Two-mode Dicke model of 20 qubits with a direct dipole coupling

N = 20 qubits with Pauli matrices X, Y, Z couple to two untruncated modes through q = a + a†, q′ = b + b† and y = ΣXᵢ/√N. In units of a's quantum,
H = a†a + 4b†b + 0.25ΣZᵢ + 0.25qy + 0.25q′y + 0.5y².
Enclose the ground energy E over all spin sectors, and ⟨q²⟩.

Bounds are rounded outwards (lower ones down, upper ones up). Gaps come from the printed numbers.

With |A|² = A†A, a†a = |a − a†|²/4 + q²/4 − 1/2, so the commuting coordinates x = (q, q′, y) have the potential xᵀKx/4, with K = [1, 0, 0.5; 0, 4, 0.5; 0.5, 0.5, 2]. The qubits' splitting is Δ = 0.5. If their total spin were an oscillator (Holstein–Primakoff), the squared frequencies would be the eigenvalues of diag(1, 4, 0.5)(K + diag(0, 0, 0.5)), so z³ − 18.25z² + 36.625z − 17.5 = 0 and z ≈ 0.739, 1.48, 16.0. The unrounded roots estimate E as (Σ√z − 5.5)/2 − 5 ≈ −4.7104. A product state with ⟨X⟩ = 0, and each mode in its best Gaussian state, gives E ≤ −4.5000. Ritz's method on 19866 permutation-symmetric states about it gives E ≤ −4.7093, a gain of C ≈ 0.209.

From below, subtract |A|²/4 for one operator A on each mode and each qubit, as if the ground state were a Gaussian in x.
For a: A = (a − a†) + 0.985q − 0.002q′ + 0.245y. Its commutator leaves (0.985 − 1)/2 = −0.0075.
For b: A = 2(b − b†) − 0.004q + 1.998q′ + 0.198y. Its commutator leaves (3.996 − 4)/2 = −0.002.
For a qubit: A = −icY + 0.671(X − y/√20) + (0.169q + 0.068q′ + 1.532y)/√20. Its own X has the weight 0.671 + (1.532 − 0.671)/20 = 0.71405, so c = 0.5/0.71405 ≈ 0.70023 makes the commutator supply 0.25Z. In the sum over the group, Σ(X − y/√N)² = N − y² and its cross terms cancel, so the group costs 20(c² + 0.671²)/4 ≤ 4.7029.
Let W's rows be the linear forms in x that end each A. What is left of K is
K + diag(0, 0, 0.671²) − WᵀW = [0.001198, −0.00153, 0.000559; −0.00153, 0.003368, 0.00071; 0.000559, 0.00071, 0.003988].
That is positive semidefinite, with the nonzero pivots 0.0012, 0.0014, 0.0023, so E ≥ −0.0075 − 0.002 − 4.7029 = −4.7124.

With more digits, and with parts of W left out:
restriction | lower bound | gap/C | time
no x in the modes' A (adiabatic) | −7.192 | 12 | 10 ms
W diagonal | −5.068 | 1.7 | 10 ms
no q or q′ in the qubits' A | −4.727 | 0.085 | 10 ms
no y in the modes' A | −4.744 | 0.17 | 10 ms
no restriction | −4.7108 | 0.0072 | 10 ms
The oscillator estimate lies inside the enclosure.

Re-optimized squares give H + 0.05q² ≥ −4.6612 and H − 0.05q² ≥ −4.7662. Subtracting E ≤ −4.7093 and dividing shows 0.962 ≤ ⟨q²⟩ ≤ 1.138 in the ground state, where a's vacuum has 1.

With one thing changed, and C taken afresh in each row:
change | product state's energy (⟨X⟩ = 0) | oscillator estimate | E | gap/C
mode–qubit couplings × 0.25 | −4.5000 | −4.6922 | [−4.6925, −4.6909] | 0.0084
× 0.5 | −4.5000 | −4.6957 | [−4.6961, −4.6945] | 0.0082
× 0.75 | −4.5000 | −4.7017 | [−4.7021, −4.7005] | 0.0080
× 1.5 | −4.5000 | −4.7371 | [−4.7376, −4.7362] | 0.0059
× 2 | −4.5000 | −4.7812 | [−4.7820, −4.7806] | 0.0050
each N × 4 | −19.50000 | −19.71039 | [−19.71048, −19.71012] | 0.0017
each N × 20 | −99.500000 | −99.710389 | [−99.710405, −99.710335] | 3.3e-4